Raising a lower bound with many small moment matrices: 5 electrons in 4 orbitals of the methylperoxyl radical with its C–H6 bond stretched to 2.25 Å

The methylperoxyl radical (CH₃O₂, SMILES CO[O], with its heavy atoms numbered from the left), with its C–H6 bond stretched from 1.09 to 2.25 Å. We keep 5 electrons in 4 localized ROHF/6-31G orbitals of the doublet, and freeze the other 20. Filled in the mean field: 1 = sp(O2), 2 = σ(C–H6). Half filled: 3 = p(O3). Empty: 4 = σ*(C–H6).

Let a_p and b_p remove an up and a down electron from orbital p, and E_pq = a_p†a_q + b_p†b_q. Then H = Σ h_pq E_pq + ½ Σ (pq|rs) (E_pq E_rs − δ_qr E_ps) is defined by these rounded integrals, with h_pq = h_qp and (pq|rs) = (qp|rs) = (rs|pq). Any others are set to zero. That can drop small repulsion integrals, apart from their mean field, which we add to h. With that and the rounding, this H is only a model of the active space. Energies are in millihartree.
h11 = −2591, h22 = −1449, h33 = −1729, h44 = −1369, h12 = 32, h13 = 3, h14 = −47, h23 = 43, h24 = −145, h34 = −47
(11|11) = 919, (11|22) = 216, (11|33) = 376, (11|44) = 265, (22|22) = 437, (22|33) = 197, (22|44) = 440, (33|33) = 741, (33|44) = 213, (44|44) = 476
(12|12) = 2, (13|13) = 14, (14|14) = 13, (23|23) = 5, (24|24) = 166, (34|34) = 7
(11|13) = 3, (11|14) = 60, (11|23) = −11, (11|24) = 63, (11|34) = 40, (22|12) = −3, (22|14) = −21, (22|23) = 13, (22|24) = −12, (22|34) = −21, (33|13) = −6, (33|14) = 14, (33|23) = −34, (33|24) = 30, (33|34) = 39, (44|12) = −5, (44|13) = 2, (44|14) = −19, (44|23) = 10, (44|24) = 13, (44|34) = −20
(12|14) = 2, (12|24) = −14, (13|14) = 8, (14|23) = −2, (14|34) = 5, (23|24) = −18, (23|34) = −4, (24|34) = 11

E₀ is the lowest energy of this finite-basis H for N↑ = 3 up and N↓ = 2 down electrons. Write u_p = a_p†a_p and d_p = b_p†b_p for the occupations. ⟨H⟩ is linear in the moments, the expectation values of normal-ordered products, which make up the reduced density matrices (RDMs). As H is real, we can take the state to be real, so that a product and its adjoint have the same moment. Minimizing ⟨H⟩ over all values of the moments that meet a chosen set of necessary conditions is a semidefinite program, and gives a lower bound (the variational 2-RDM method, or bootstrap).

The N-representability conditions that we impose are:
- Sum rules: ⟨(N↑ − 3)X⟩ = ⟨(N↓ − 2)X⟩ = 0, where X is 1, a_p†a_q or b_p†b_q.
- Box bounds: a product of occupations has a moment between 0 and 1, and any other moment is within ±0.5.
- ⟨A†A⟩ ≥ 0 for each single operator A that is a product of one or two creators or annihilators.
- The square O†O has ⟨O†O⟩ ≥ 0 for every real combination O of the operators in a chosen basis, so that their moment matrix ⟨A†B⟩ is positive semidefinite. It has a block for each way of changing N↑ and N↓: a†a (with b†b and 1), a†b, b†a, aa, ba, bb, a†a†, a†b†, b†b†, a, b, a† and b†. Complete blocks give the P (pair), Q (hole pair) and G (particle–hole) conditions.

This H is small enough to diagonalize, so we do that first. To make a trial state, we take the main kets of the exact lowest state, and optimize and round their amplitudes. This trial state, which we don't normalize, gives an upper bound. In its kets, pq creates the singlet pair a_p†b_q† + a_q†b_p†, pp creates a_p†b_p†, and a lone p creates a_p†.
ψ = 50|11 22 3⟩ − 18|11 44 3⟩ − 3|11 33 4⟩ − 2|11 34 2⟩ + |11 44 2⟩
Its energy is U ≈ −6528.441, and its correlation energy, counted from its first ket, is 62. The orbitals hold 2.00, 1.76, 1.00 and 0.23 electrons, each rounded separately. By the gap we mean U minus the lower bound, and by a gain or loss a rise or fall of the lower bound. We also solve with complete blocks beforehand, and use that bound and E₀ to judge our progress and decide when to stop.

We start with these operators in the basis:
Complete blocks: a†b, b†a, ba, a†a†, a†b†
The bound is then −6632.7.

Small matrices are cheaper than large ones, so instead of enlarging that basis we now choose small sets of operators of one type, and require each set's own moment matrix to be positive semidefinite. Sets may overlap. A step can start a new set, extend one, or merge two, and its cost is the number of new entries below the diagonal. At each step we look for moves that would rule out the current minimizer, and shortlist them by cheap estimates that use ψ. We try each candidate by solving again, and keep the one that gains most for its cost. Those that we show or work through are picked afterwards: the best of each sort of move, and a random sample of the others. Choices are made before rounding, and ties or very near ties are broken arbitrarily. Gains, losses and computed bounds follow from the rounded gaps, so a very small gain or loss shows as zero. Moments, matrix entries, weights and other diagnostics are each rounded from unrounded values, so they can disagree in the last digits, or show as zero when small. Numbers are computed in floating point unless they are called proved. Proved bounds are rounded outwards, and the windows between them come from the printed numbers, as do percentages. By the minimizer we mean the optimal moments, taken near their analytic centre if they aren't unique.

The dual solution is a certificate: it writes ⟨H⟩ as the bound plus nonnegative terms, such as weighted squares. A term's slack is its value in ψ, so the slacks add up to the gap and show where the bound, or ψ, falls short. In a tight certificate, an operator's square can therefore have a large weight only if the operator nearly annihilates ψ. A certificate's split into squares isn't unique, so squares that we quote in different places can come from different splits.

Step 1. The gap is 104.3. We try 23 candidates, and show 6.
Terms with most slack, taking at most one from each block: 70(0.5 + ⟨d1b3†b4⟩) has 34; 54(0.5 − ⟨d3b2†b4⟩) has 27; 31(0.5 + ⟨d3b1†b4⟩) has 15.
candidate | a violated O | ⟨O†O⟩ | in ψ | cost | gain
start {b1†b3, b1†b4} | b1†b3 − b1†b4 | −1.0 | 0 | 1 | 33.8
start {b1†b3, b2†b3, b4†b3} | b1†b3 − b2†b3 − b4†b3 | −3.0 | 0.01 | 3 | 52.4
start {b2†b3, b4†b3} | b2†b3 + b4†b3 | −1.0 | 0.01 | 1 | 26.6
start {b2†b3, d4} | b2†b3 + 0.9 d4 | −0.80 | 0.10 | 1 | 9.5
start {b3b1, b4b1} | b3b1 + 0.9 b4b1 | −0.80 | 0.063 | 1 | 32.0
start {b1†b3†, b1†b4†} | b1†b3† + b1†b4† | −1.0 | 0 | 1 | 33.8
We start {b1†b3†, b1†b4†}.

Step 2. The gap is 70.5. We try 22 candidates, and show 6.
The minimizer has ⟨d3b2†b4⟩ = 0.5 (0.00 in ψ; coefficient 68 in ⟨H⟩, counting every term with this moment), ⟨d2d3⟩ = 0 and ⟨d3d4⟩ = 0.00. For O = b3b2 + b4b3,
⟨O†O⟩ = ⟨d2d3⟩ + ⟨d3d4⟩ − 2⟨d3b2†b4⟩ = 0.00 + 0.00 − 1.00 = −1.00, against 0 in ψ.
candidate | a violated O | ⟨O†O⟩ | in ψ | cost | gain
add b3†b4† to {b1†b3†, b1†b4†} | b1†b3† − 0.5 b3†b4† | −0.28 | 0.22 | 2 | 22.4
start {b1†b2, d3} | b1†b2 + d3 | −1.0 | <0.01 | 1 | 5.0
start {b2†b3, b4†b3} | b2†b3 + b4†b3 | −1.0 | 0.01 | 1 | 26.4
start {b3b2, b4b3} | b3b2 + b4b3 | −1.0 | 0 | 1 | 27.0
start {b1†b2†, b1†b3†} | b1†b2† − b1†b3† | −1.0 | 0 | 1 | 10.0
start {b1†b3†, b3†b4†} | b1†b3† − 0.5 b3†b4† | −0.28 | 0.22 | 1 | 19.4
We start {b3b2, b4b3}.

Step 3. The gap is 43.5. We try 23 candidates, and show 7.
Terms with most slack: 31(0.5 + ⟨d3b1†b4⟩) has 15; 20(0.5 + ⟨d4b2†b3⟩) has 10.
The off-diagonal moments that lower the minimizer's energy most, relative to ψ, are ⟨d3b1†b4⟩ = −0.5 (0.00 in ψ; coefficient 28 in ⟨H⟩), ⟨d1b2†b3⟩ = 0.49 (0.00 in ψ; coefficient −22 in ⟨H⟩), ⟨d2b1†b4⟩ = 0.5 (0.00 in ψ; coefficient −14 in ⟨H⟩) and ⟨d4b1†b2⟩ = 0.50 (0.00 in ψ; coefficient −10 in ⟨H⟩).
The minimizer has ⟨d3b1†b4⟩ = −0.5 (0.00 in ψ; coefficient 28 in ⟨H⟩), ⟨d1⟩ = 1.00, ⟨d3⟩ = 0.00, ⟨d4⟩ = 0.12, ⟨d1d3⟩ = 0.00, ⟨d3d4⟩ = 0.00 and ⟨b1†b4⟩ = 0. For O = b1†b3† − 0.5 b3†b4†,
⟨O†O⟩ = [1 − ⟨d1⟩ − ⟨d3⟩ + ⟨d1d3⟩] + 0.25[1 − ⟨d3⟩ − ⟨d4⟩ + ⟨d3d4⟩] − [⟨b1†b4⟩ − ⟨d3b1†b4⟩] = 0.00 + 0.22 − 0.50 = −0.28, against 0.22 in ψ.
candidate | a violated O | ⟨O†O⟩ | in ψ | cost | gain
add b3b1 to {b3b2, b4b3} | b3b1 + b3b2 | −1.0 | <0.01 | 2 | 25.9
start {b1†b3, b2†b3, d4} | b1†b3 − b2†b3 − 0.9 d4 | −2.7 | 0.10 | 3 | 17.4
start {b1†b3, b4†b3} | b1†b3 − b4†b3 | −1.0 | <0.01 | 1 | 20.9
start {b3b1, b3b2} | b3b1 + b3b2 | −1.0 | <0.01 | 1 | 5.0
start {b3b1, b4b3} | b3b1 − b4b3 | −1.0 | <0.01 | 1 | 20.9
start {b1†b3†, b3†b4†} | b1†b3† − 0.5 b3†b4† | −0.28 | 0.22 | 1 | 19.4
start {b2†b4†, b3†b4†} | b2†b4† + 0.5 b3†b4† | −0.27 | 0.22 | 1 | 7.0
We start {b3b1, b4b3}.

Step 4. The gap is 22.57. We try 23 candidates, and show 6.
Slack in each block or other part of the certificate, leaving out any that rounds to zero: box bounds 22.0, a†b 0.3, a†b† 0.3.
Terms with most slack: 20(0.5 + ⟨d4b2†b3⟩) has 10; 10(0.5 + ⟨d3b1†b2⟩) has 5; 4.0(0.5 + ⟨b1†b3†b4b2⟩) has 2.0.
Off the diagonal, the energy is lowered most by ⟨d1b2†b3⟩ = 0.49 (0.00 in ψ; coefficient −22 in ⟨H⟩), ⟨d4b1†b2⟩ = 0.49 (0.00 in ψ; coefficient −10 in ⟨H⟩), ⟨d4b1†b3⟩ = 0.5 (0.00 in ψ; coefficient −6 in ⟨H⟩) and ⟨b2†b4⟩ = 0.044 (0.035 in ψ; coefficient −290 in ⟨H⟩).
The minimizer has ⟨d4b2†b3⟩ = −0.5 (0.00 in ψ; coefficient −2 in ⟨H⟩), ⟨d2d4⟩ = 0 and ⟨d3d4⟩ = 0.00. For O = b4b2 + b4b3,
⟨O†O⟩ = ⟨d2d4⟩ + ⟨d3d4⟩ + 2⟨d4b2†b3⟩ = 0.00 + 0.00 − 1.00 = −1.00, against 0 in ψ.
candidate | a violated O | ⟨O†O⟩ | in ψ | cost | gain
merge {b3b2, b4b3} and {b3b1, b4b3} | b3b1 + b3b2 | −1.0 | <0.01 | 1 | 5.00
add b4b2 to {b3b1, b4b3} | b4b2 + b4b3 | −1.0 | 0 | 2 | 12.00
start {b1†b3, b2†b3, d4} | b1†b3 − b2†b3 − 0.9 d4 | −2.7 | 0.10 | 3 | 17.34
start {b2†b4, b3†b4} | b2†b4 − b3†b4 | −0.76 | 0.23 | 1 | 7.48
start {b3†b2, d4} | d4 + 0.5 b3†b2 | −0.16 | 0.34 | 1 | 3.36
start {b4b2, b4b3} | b4b2 + b4b3 | −1.0 | 0 | 1 | 10.00
We start {b4b2, b4b3}.

Step 5. The gap is 12.57. We try 19 candidates, and show 6.
Terms with most slack: 10(0.5 + ⟨d3b1†b2⟩) has 5.0; 4.0(0.5 + ⟨b1†b3†b4b2⟩) has 2.0.
Off the diagonal, the energy is lowered most by ⟨d4b1†b2⟩ = 0.49 (0.00 in ψ; coefficient −10 in ⟨H⟩), ⟨d4b1†b3⟩ = 0.5 (0.00 in ψ; coefficient −6 in ⟨H⟩) and ⟨b2†b4⟩ = 0.044 (0.035 in ψ; coefficient −290 in ⟨H⟩).
candidate | a violated O | ⟨O†O⟩ | in ψ | cost | gain
merge {b3b2, b4b3} and {b3b1, b4b3} | b3b1 + b3b2 | −1.0 | <0.01 | 1 | 5.00
add b3b1 to {b3b2, b4b3} | b3b1 + b3b2 | −1.0 | <0.01 | 2 | 5.00
start {b1†b2, d3} | b1†b2 + d3 | −1.0 | <0.01 | 1 | 4.99
start {b3b1, b3b2} | b3b1 + b3b2 | −1.0 | <0.01 | 1 | 5.00
start {b3b1, b4b2} | b3b1 + b4b2 | −1.0 | <0.01 | 1 | 2.00
start {b1†b3†, b2†b3†} | b1†b3† + 0.9 b2†b3† | −0.79 | 0.094 | 1 | 4.93
We merge {b3b2, b4b3} and {b3b1, b4b3}.

Step 6. The gap is 7.57. We try 18 candidates, and show 6.
Terms with most slack: 4.0(0.5 + ⟨b1†b3†b4b2⟩) has 2.0; 4.0(0.5 + ⟨b1†b2†b4b3⟩) has 2.0.
Off the diagonal, the energy is lowered most by ⟨d4b1†b3⟩ = 0.5 (0.00 in ψ; coefficient −6 in ⟨H⟩), ⟨b2†b4⟩ = 0.044 (0.035 in ψ; coefficient −290 in ⟨H⟩), ⟨b1†b3†b4b2⟩ = −0.5 (0.00 in ψ; coefficient 4 in ⟨H⟩) and ⟨b1†b2†b4b3⟩ = −0.5 (0.00 in ψ; coefficient 4 in ⟨H⟩).
candidate | a violated O | ⟨O†O⟩ | in ψ | cost | gain
merge {b4b2, b4b3} and {b3b1, b3b2, b4b3} | b3b1 + b4b2 + 0.001 b3b2 | −1.0 | <0.01 | 2 | 1.99
start {b1†b2, b4†b3} | b1†b2 + b4†b3 | −1.0 | <0.01 | 1 | 1.99
start {b1†b4, b2†b1, b2†b3} | b2†b3 − 0.7 b1†b4 − 0.6 b2†b1 | −1.2 | 0.05 | 3 | 4.82
start {b2†b3, b4†b1} | b2†b3 − 0.5 b4†b1 | −0.28 | 0.23 | 1 | 1.69
start {b4b1, b4b3} | b4b3 − 0.9 b4b1 | −0.80 | 0.094 | 1 | 2.95
start {b1†b2†, b3†b4†} | b1†b2† + 0.5 b3†b4† | −0.28 | 0.22 | 1 | 1.92
We start {b4b1, b4b3}.

Step 7. The gap is 4.62. We try 18 candidates, and show 5.
Slack by part: box bounds 4.00, a†b 0.31, bb 0.05, a†b† 0.26.
Terms with most slack: 4.0(0.5 + ⟨b1†b3†b4b2⟩) has 2.0; 4.0(0.5 + ⟨b1†b2†b4b3⟩) has 2.0.
candidate | a violated O | ⟨O†O⟩ | in ψ | cost | gain
merge {b4b2, b4b3} and {b3b1, b3b2, b4b3} | b3b1 + b4b2 + 0.001 b3b2 | −1.0 | <0.01 | 2 | 2.00
add b3b1 to {b4b2, b4b3} | b3b1 + b4b2 | −1.0 | <0.01 | 2 | 2.00
add b2b1 to {b4b1, b4b3} | b4b3 + 0.5 b2b1 | −0.28 | 0.22 | 2 | 1.96
start {b1†b4, b2†b3} | b1†b4 − b2†b3 | −1.0 | <0.01 | 1 | 1.99
start {b3b1, b4b2} | b3b1 + b4b2 | −1.0 | <0.01 | 1 | 2.00
We start {b3b1, b4b2}.

Step 8. The gap is 2.621. We try 18 candidates, and show 6.
Terms with most slack: 4.0(0.5 + ⟨b1†b2†b4b3⟩) has 2.0.
candidate | a violated O | ⟨O†O⟩ | in ψ | cost | gain
merge {b4b2, b4b3} and {b4b1, b4b3} | b4b2 + 0.04 b4b1 | −0.00022 | 0.00019 | 1 | 0.042
add b2b1 to {b4b2, b4b3} | b4b3 + 0.5 b2b1 | −0.28 | 0.22 | 2 | 1.975
add b3b1 to {b4b1, b4b3} | b4b3 − 0.7 b3b1 − 0.2 b4b1 | −0.0028 | 0.0014 | 2 | 0.063
add b3†b4† to {b1†b3†, b1†b4†} | b1†b3† − 0.02 b3†b4† | −0.00022 | 0.00035 | 2 | 0.045
start {a2†a4, b1†b3, b4†b2} | b1†b3 + 0.6 b4†b2 + 0.4 a2†a4 | −0.42 | 0.18 | 3 | 1.984
start {b2b1, b4b3} | b4b3 + 0.5 b2b1 | −0.28 | 0.22 | 1 | 1.918
We start {b2b1, b4b3}.

We stop here, because the gap meets our target of 0.860. We did try 20 more candidates, which would have gained up to 0.127, but we leave them out. We end with 6 sets and 8 entries, for which the bound is −6529.144 and the gap is 0.703:
set | loss if removed
b4b2, b4b3 | 10.00
b3b1, b3b2, b4b3 | 52.9
b4b1, b4b3 | 2.95
b3b1, b4b2 | 2.000
b2b1, b4b3 | 1.918
b1†b3†, b1†b4† | 33.9
Merging all the sets of each type would take 16 entries and leave a gap of 0.508.

Completing every block, which gives all of P, Q and G, would leave a gap of 0.469. Adding the T1 and T2 conditions as well, ⟨O†O + OO†⟩ ≥ 0 for every cubic O, would leave 0.469.

The sum-of-squares certificate for the conditions that we chose, rounded to rational numbers and verified in exact arithmetic, proves E₀ ≥ −6529.144. These are some of its main squares:
weight | operator | slack
961 | a1†b1† + 0.07 a4†b1† − 0.06 a3†b1† − 0.04 a3†b2† + … | 0.06
441 | a3†b4 + 0.16 a1†b3 − 0.05 a3†b1 − 0.05 a3†b2 + … | 0.05
341 | a1†b2 + 0.18 a3†b2 − 0.11 a3†b1 − 0.06 a1†b1 + … | 0.03
252 | a2†b2† + 0.36 a4†b4† − 0.12 a4†b2† − 0.11 a2†b4† + … | 0.01
248 | a3†b3† + 0.32 a1†b4† − 0.25 a1†b3† − 0.1 a3†b2† + … | 0.02
222 | a4†b3 + 0.17 a4†b4 − 0.15 a3†b3 − 0.07 a1†b3 + … | 0.01
Since a1†b1† puts an electron into the nearly full sp(O2), it nearly annihilates ψ, and its square averages to about 0 there.
Since a1†b3 puts an electron into the nearly full sp(O2), it nearly annihilates ψ, and its square averages to about 0 there.
To see why a2†b2† and a4†b4† go together, note that a2†b2†|11 44 3⟩ = a4†b4†|11 22 3⟩. These kets have amplitudes −18 and 50 in ψ, so they cancel in a2†b2† + 0.36 a4†b4†. Its square averages to 0.0032 in ψ, against 0.12 for a2†b2† alone.

With the trial state, we have proved −6529.144 ≤ E₀ ≤ −6528.440, a window of 0.704, or 1.1% of ψ's correlation energy. Our earlier diagonalization gave E₀ ≈ −6528.910, so the lower bound is off by 0.234 and the upper by 0.470.